A quantum dot of 16 unit cubes in three layers

Layer 1:
· · · ·
A B C D
E F G ·

Layer 2:
· · · ·
H I J ·
K L M ·

Layer 3:
· · N ·
· · O ·
· · P ·

Layers are stacked along z, with x to the right and y up the page. Bound the lowest eigenvalue λ of the continuum −∇² in the union of A to P, with ψ = 0 on its surface. Where is the coarse lower bound's slack?

Bounds are rounded outwards (lower ones down, upper ones up). Gaps come from the printed bounds.

Enlarging the dot lowers λ, so the enclosing 4×3×3 box gives λ ≥ π²(1/16 + 1/9 + 1/9) ≥ 2.810. The ball of the same volume 16, with a radius just under 1.5632, lies lower too (Faber–Krahn), so λ ≥ π²/1.5632² ≥ 4.038. Along a wall-to-wall chord of length ℓ, the kinetic energy is at least π²/ℓ² per unit probability. Summed over the axis-parallel chords through a point, 1/ℓ² is 1/16 + 1/9 + 1/4 = 61/144 in C; 1/9 + 1/9 + 1/4 = 17/36 in G, J and M; 1/16 + 1/4 + 1/4 = 9/16 in A and B; 1/9 + 1/4 + 1/4 = 11/18 in E, F, H, I, K and L; 1/9 + 1/9 + 1 = 11/9 in O and P; 1/16 + 1 + 1 = 33/16 in D; and no less in N. So λ ≥ 61π²/144 ≥ 4.180.

A plane section, which costs at least its own lowest level (certified separately), can replace two of the chords. Each cube then pays for its section and for the chord normal to it.

normal | sections and their lower bounds | a cheapest cube | λ ≥
x | CGJMNOP 3.47; AEHK, BFIL 4.93; D 19.73 | C: 3.47 + π²/16 | 4.08
y | ABCDHIJO 3.40; EFGKLMP 3.47; N 19.73 | O: 3.40 + π²/9 | 4.49
z | ABCDEFG 3.49; HIJKLM 3.56; NOP 10.96 | C: 3.49 + π²/9 | 4.58

The inscribed 3×2×2 box ABCEFGHIJKLM gives λ ≤ 11π²/18 ≤ 6.032. A better trial state mixes the normalized ground states of three boxes, each extended by zero: u₁ on ABCEFGHIJKLM (3×2×2, level 6.032), u₂ on CGJMOP (1×2×3, level 13.44) and u₃ on ABCD (4×1×1, level 20.36). Where they overlap, (∫uᵢuⱼ, ∫∇uᵢ·∇uⱼ) is (0.290, 1.36) for u₁u₂; (0.321, 1.79) for u₁u₃; (0.124, 0.521) for u₂u₃. These are rounded to the safe side, and ψ = 50u₁ + 3u₂ + u₃ has ∫ψ² ≥ 2629.844 and ∫|∇ψ|² ≤ 15811.446, so λ ≤ 6.013.

Hersch's method gives each shared face its own number p, and adds p∫ψ² over that face to the energy on one side and −p∫ψ² on the other, which changes nothing in total. Each cube then separates into intervals with these Robin coefficients at their ends (∞ at walls), and λ is at least the lowest cube's level. The table gives each interval's two coefficients and its ground state, with rounded constants and coordinates measured within the cube, and adds up the exact levels, each rounded down.

cube | x ends: ground state | y | z | level ≥
A | (∞, −0.68): sin(0.949x) | (0, ∞): cos(πy/2) | (∞, 0.01): sin(1.58z) | 0.900 + 2.467 + 2.487 = 5.854
B | (0.68, 0.54): cos(1.05x − 0.57) | (0, ∞): cos(πy/2) | (∞, −0.09): sin(1.51z) | 1.102 + 2.467 + 2.284 = 5.853
C | (−0.54, 3.73): sin(0.747(1−x) + 0.20) | (0.15, ∞): sin(1.66(1−y)) | (∞, 0.04): sin(1.60z) | 0.558 + 2.758 + 2.546 = 5.862
D | (−3.73, ∞): sinh(3.73(1−x)) | (∞, ∞): sin(πy) | (∞, ∞): sin(πz) | −13.881 + 9.869 + 9.869 = 5.857
E | (∞, −0.68): sin(0.949x) | (∞, 0): sin(πy/2) | (∞, 0.01): sin(1.58z) | 0.900 + 2.467 + 2.487 = 5.854
F | (0.68, 0.49): cos(1.03x − 0.58) | (∞, 0): sin(πy/2) | (∞, −0.07): sin(1.52z) | 1.058 + 2.467 + 2.325 = 5.850
G | (−0.49, ∞): sin(1.18(1−x)) | (∞, −0.15): sin(1.47y) | (∞, −0.07): sin(1.52z) | 1.382 + 2.158 + 2.325 = 5.865
H | (∞, −0.66): sin(0.976x) | (−0.01, ∞): sin(1.56(1−y)) | (−0.01, ∞): sin(1.56(1−z)) | 0.953 + 2.447 + 2.447 = 5.847
I | (0.66, 0.18): cos(0.860x − 0.65) | (0, ∞): cos(πy/2) | (0.09, ∞): sin(1.63(1−z)) | 0.740 + 2.467 + 2.644 = 5.851
J | (−0.18, ∞): sin(1.45(1−x)) | (0.04, ∞): sin(1.60(1−y)) | (−0.04, 2.38): sin(1.10(1−z) + 0.43) | 2.093 + 2.546 + 1.212 = 5.851
K | (∞, −0.67): sin(0.963x) | (∞, 0.01): sin(1.58y) | (−0.01, ∞): sin(1.56(1−z)) | 0.927 + 2.487 + 2.447 = 5.861
L | (0.67, 0.21): cos(0.883x − 0.65) | (∞, 0): sin(πy/2) | (0.07, ∞): sin(1.61(1−z)) | 0.779 + 2.467 + 2.605 = 5.851
M | (−0.21, ∞): sin(1.42(1−x)) | (∞, −0.04): sin(1.54y) | (0.07, 2.6): sin(1.20(1−z) + 0.43) | 2.028 + 2.386 + 1.434 = 5.848
N | (∞, ∞): sin(πx) | (−3.73, ∞): sinh(3.73(1−y)) | (∞, ∞): sin(πz) | 9.869 − 13.881 + 9.869 = 5.857
O | (∞, ∞): sin(πx) | (−0.07, 3.73): sin(1.20(1−y) + 0.31) | (−2.38, ∞): sinh(2.34(1−z)) | 9.869 + 1.442 − 5.457 = 5.854
P | (∞, ∞): sin(πx) | (∞, 0.07): sin(1.61y) | (−2.6, ∞): sinh(2.57(1−z)) | 9.869 + 2.605 − 6.604 = 5.870

Hence λ ≥ 5.847, set by H, which beats the planes' 4.58. Subdividing tightens this. Each row below uses the optimal p on its grid for the lower bound, and Rayleigh–Ritz with piecewise triquadratic functions for the upper one. Graded parts grow as 1:3:5 from both ends.

parts per side | numbers p | functions | lower | upper | gap/upper | time
1 | 25 | 55 | 5.854 | 5.988 | 2.2% | 10 ms
2 equal | 292 | 695 | 5.884 | 5.940 | 0.94% | 50 ms
4 equal | 2704 | 6799 | 5.907 | 5.933 | 0.44% | 0.7 s
4 graded | 2704 | 6799 | 5.914 | 5.932 | 0.30% | 0.8 s
6 graded | 9540 | 24455 | 5.9214 | 5.9301 | 0.15% | 8.1 s

With undivided cubes, the best p makes all 16 levels equal, and their Lagrange multipliers act as probabilities. On the best trial state the 16 inequalities have a total slack of 5.9301 − 5.854 ≈ 0.076. The shares, uncertified, are:

cube | multiplier | trial probability | slack
I | 14.9% | 15.0% | 5.5%
L | 14.9% | 15.0% | 4.9%
B | 13.9% | 14.5% | 0.4%
F | 14.0% | 14.4% | 0.3%
J | 7.4% | 6.4% | 29.9%
M | 7.2% | 6.3% | 28.5%
C | 5.7% | 5.5% | 19.1%
G | 5.1% | 5.2% | 1.0%
H, K (each) | 4.0% | 4.4% | <0.1%
A | 4.1% | 4.3% | 0.1%
E | 4.0% | 4.3% | 0.1%
O | 0.4% | 0.2% | 4.3%
P | 0.3% | 0.1% | 3.3%
D | 0.1% | <0.1% | 2.5%
N | <0.1% | <0.1% | 0.1%